Counting the levels of the Haken exciton potential

In the continuum in three dimensions, H = −½∇² + V(r) in atomic units, with V(r) = −(1 + 0.5(e^(−0.5r) + e^(−r)))/r. For E = −0.01, −0.02 and −0.04, limit the number N(ℓ) of levels below E with angular momentum ℓ, and the total Σ(2ℓ + 1)N(ℓ).

Limits and their constants are rounded outwards to the digits shown (lower ones down, upper ones up), before being turned into whole counts; bounds on q may have an extra margin. The tables' limits and the percentages come from the printed numbers.

In t = ln r, N(ℓ) counts the levels of −d²/dt² − q below −λ², where λ = ℓ + ½ and q = r²(E − V)/0.5. At E = −0.01, q = r(2 − 0.02r + e^(−0.5r) + e^(−r)), which peaks at r ≈ 50 and vanishes at 100. As q ≤ 50.01 ≤ 7.5², only ℓ ≤ 6 can count (Hardy). Each nodal interval needs its own share of ∫q₊^p dt, where q₊ = max(q, 0) (Bargmann for p = 1, otherwise Glaser–Martin–Grosse–Thirring):
∫q₊ dt ≈ 103.00, times 1/2, gives N ≤ 51.51/λ
∫q₊² dt ≈ 3354.8, times 3/16, gives N ≤ 629.1/λ³
∫q₊⁴ dt ≈ 5717100, times 945/8192, gives N ≤ 659600/λ⁷
∫√q₊ dt ≈ 23.541, times 2/π, gives N ≤ 14.99, as V is monotonic (Calogero–Cohn)
Solvable wells in t, with y ∝ r^b, give both limits. Morse's c + A(2y − y²) has ⌈(√A − √(λ² − c))/|b| − ½⌉ levels. A negative count means none. Interval arithmetic proves:
(a) Aimed at ℓ = 0, y = r/50 allows q ≥ 50(2y − y²), so N ≥ ⌈6.571 − λ⌉.
(b) Aimed at ℓ = 4, y = r/50 allows q ≤ 2.01 + 48(2y − y²), so N ≤ ⌈6.429 − √(λ² − 2.01)⌉ for λ² > 2.01.
(c) Aimed at ℓ = 0, y = (r/50)^(3/4) allows q ≤ 0.01 + 50(2y − y²), so N ≤ ⌈8.929 − 4√(λ² − 0.01)/3⌉.
The table has the three integral limits that depend on λ, which are to be rounded down, and the lettered ones, which are to be rounded up. Then come the range that all the limits prove, Calogero and Cohn's included, and the true N from a validated node count.
ℓ | p=1 | p=2 | p=4 | (a) | (b) | (c) | proved | N
0 | 103.1 | 5040 | 84500000 | 6.07 | none | 8.28 | 7–9 | 7
1 | 34.4 | 187 | 38700 | 5.07 | 5.94 | 6.94 | 6 | 6
2 | 20.7 | 40.3 | 1090 | 4.07 | 4.37 | 5.60 | 5 | 5
3 | 14.8 | 14.7 | 103 | 3.07 | 3.23 | 4.27 | 4 | 4
4 | 11.5 | 6.91 | 17.7 | 2.07 | 2.16 | 2.94 | 3 | 3
5 | 9.37 | 3.79 | 4.34 | 1.07 | 1.12 | 1.60 | 2 | 2
6 | 7.93 | 2.30 | 1.35 | 0.07 | 0.09 | 0.27 | 1 | 1
The total, 140, is bracketed by 7 + 18 + 25 + 28 + 27 + 22 + 13 = 140 and 9 + 18 + 25 + 28 + 27 + 22 + 13 = 142. For ℓ ≤ 6, Bargmann alone allows 692, and all the integrals 324. Numerically, as λ rises from ½, N drops at λ ≈ 0.93, 1.77, 2.63, 3.58, 4.57, 5.57 and 6.57. These have Σλ ≈ 25.62 and Σλ³ ≈ 622.3, which are 50% and 99% of their Lieb–Thirring limits, 51.51 and 629.1.

At E = −0.02, q = r(2 − 0.04r + e^(−0.5r) + e^(−r)), which peaks at r ≈ 25 and vanishes at 50.0. As q ≤ 25.01 ≤ 5.5², only ℓ ≤ 4 can count. The integrals are about 53.000, 854.03, 359370 and 17.040, so N ≤ 26.51/λ, 160.2/λ³, 41460/λ⁷ and 10.85.
(a) Aimed at ℓ = 0, y = r/25 allows q ≥ 25(2y − y²), so N ≥ ⌈4.500 − λ⌉.
(b) Aimed at ℓ = 3, y = r/25 allows q ≤ 1.17 + 24(2y − y²), so N ≤ ⌈4.399 − √(λ² − 1.17)⌉ for λ² > 1.17.
(c) Aimed at ℓ = 0, y = (r/25)^(3/4) allows q ≤ 0.01 + 25(2y − y²), so N ≤ ⌈37/6 − 4√(λ² − 0.01)/3⌉.
ℓ | p=1 | p=2 | p=4 | (a) | (b) | (c) | proved | N
0 | 53.1 | 1290 | 5310000 | 4.00 | none | 5.52 | 4–6 | 5
1 | 17.7 | 47.5 | 2430 | 3.00 | 3.36 | 4.18 | 3–4 | 4
2 | 10.7 | 10.3 | 67.93 | 2.00 | 2.15 | 2.84 | 2–3 | 3
3 | 7.58 | 3.74 | 6.45 | 1.00 | 1.08 | 1.51 | 1–2 | 2
4 | 5.90 | 1.76 | 1.11 | 0.00 | 0.04 | 0.17 | 0–1 | 1
The total, 55, is bracketed by 4 + 9 + 10 + 7 = 30 and 6 + 12 + 15 + 14 + 9 = 56.

At E = −0.04, q = r(2 − 0.08r + e^(−0.5r) + e^(−r)), which peaks at r ≈ 12 and vanishes at 25.0. As q ≤ 12.53 ≤ 4.5², only ℓ ≤ 3 can count. The integrals are about 28.000, 227.59, 23730 and 12.451, so N ≤ 14.00/λ, 42.68/λ³, 2738/λ⁷ and 7.93.
(a) Aimed at ℓ = 0, y = r/12 allows q ≥ 12(2y − y²), so N ≥ ⌈2.964 − λ⌉.
(b) Aimed at ℓ = 2, y = r/13 allows q ≤ 1.67 + 11(2y − y²), so N ≤ ⌈2.817 − √(λ² − 1.67)⌉ for λ² > 1.67.
(c) Aimed at ℓ = 0, y = (r/11)^(3/4) allows q ≤ 13(2y − y²), so N ≤ ⌈4.308 − 4λ/3⌉.
ℓ | p=1 | p=2 | p=4 | (a) | (b) | (c) | proved | N
0 | 28.0 | 342 | 351000 | 2.46 | none | 3.65 | 3–4 | 3
1 | 9.34 | 12.7 | 161 | 1.46 | 2.06 | 2.31 | 2–3 | 2
2 | 5.60 | 2.74 | 4.49 | 0.46 | 0.68 | 0.98 | 1 | 1
3 | 4.00 | 0.996 | 0.43 | −0.54 | −0.43 | −0.35 | 0 | 0
The total, 14, is bracketed by 3 + 6 + 5 = 14 and 4 + 9 + 5 = 18.

Where the rounded working above lands on a short decimal, the bound is taken one unit further out, to allow for the digits not shown.